Exactly solvable pieces for the spin-3/2 Heisenberg model on the rhombus-decorated simple cubic lattice

Spins 3/2 sit on the infinite simple cubic lattice with every bond replaced by two paths of two bonds. Its 3D cell has seven sites (A, B1 to B6), and B1(0,1,0) is B1 shifted by (0,1,0) cells. Each cell's twelve bonds are equivalent, with J = 1: A–B1, A–B1(0,1,0), A–B2, A–B2(0,0,−1), A–B3, A–B3(−1,0,0), A–B4, A–B4(0,−1,0), A–B5, A–B5(0,0,1), A–B6, A–B6(1,0,0).
H = Σ J Sᵢ·Sⱼ counts each bond once, with ħ = 1. Bound the ground-state energy per site, e.

Decimal bounds are rounded outwards (lower ones down, upper ones up). Gaps and percentages come from the printed numbers.

Let c be the mean of ⟨S·S⟩ over the bonds. There are 12/7 bonds per site, so e = (12/7)c. An operator inequality on a small piece, averaged over its symmetry copies, constrains c in any state. Minimizing e under such constraints gives a lower bound. A piece's sites are numbered as listed, and a sum of spins shares its letter with its quantum number.

Single bonds allow −15/4 ≤ c ≤ 9/4, so e ≥ −45/7, with the optimum c = −15/4.

Stars.
(a) On the twelve-arm star {A, B1, B2, B3, B4, B5, B6, B1(0,1,0), B2(0,0,−1), B3(−1,0,0), B4(0,−1,0), B5(0,0,1), B6(1,0,0)}, K = S₂+…+S₁₃ and T = S₁+K give S₁·K = (1/2)T(T+1) − (1/2)K(K+1) − 15/8, with minimum −57/2 at (K, T) = (18, 33/2) (next −27 at (17, 31/2), then −51/2 at (16, 29/2)). Its twelve bonds give 12c ≥ −57/2, which the last optimum's −45 violates.
By (a), e = (1/7)(12c) ≥ −57/14, now at c = −19/8.

Complete multipartite pieces.
(b) On the square {A, A(1,0,0), B3, B6(1,0,0)} (opposite corners first), K = S₁+S₂, L = S₃+S₄ and T = K+L give K·L = (1/2)T(T+1) − (1/2)L(L+1) − (1/2)K(K+1), with minimum −12 at (K, L, T) = (3, 3, 0) (next −11 at (3, 3, 1)). Its four bonds give 4c ≥ −12, which the last optimum's −19/2 satisfies.
They gain nothing, as c = −19/8 still satisfies the one inequality kept for these pieces.

Trial states give upper bounds.
Put B1, B2, B3, B4, B5 and B6 down and A up in every cell. Then 12 of 12 bonds are antiparallel, so c = −9/4 and e ≤ −27/7 < −3.8571.
On each antiparallel bond, with i up and j down, now apply exp(−2iθ SˣᵢSʸⱼ), and write s = sin θ, u = cos θ. These gates commute, and a partner of spin S shortens a site's mean spin by u^(2S). Summing 2S over a site's partners gives m = 36 (A) and 6 (B1, B2, B3, B4, B5, B6). With g = uᵐ⁻¹, a gated bond's ⟨S·S⟩ is multiplied by gᵢgⱼ + s(gᵢ + gⱼ):
  c = −(9/4)u⁴⁰ − (9/4)su⁵ − (9/4)su³⁵
At s = 0.05, c ≈ −2.3596 and e ≤ −4.0450.

Each row keeps the pieces above it, except in the last column. Gaps run from the exact fractions above to the −4.0450 of the gated state, relative to its magnitude.
pieces added | inequalities kept for these pieces (the strongest for each left side) | e ≥ | gap | e ≥ from these and single bonds
single bonds | 2 | −6.4286 | 59% | −6.4286
stars | 1 | −4.0715 | 0.65% | −4.0715
complete multipartite pieces | 1 | −4.0715 | 0.65% | −5.1429
The last column also rests on:
  for complete multipartite pieces, e = (3/7)(4c) ≥ −36/7

So −4.0715 ≤ e ≤ −4.0450.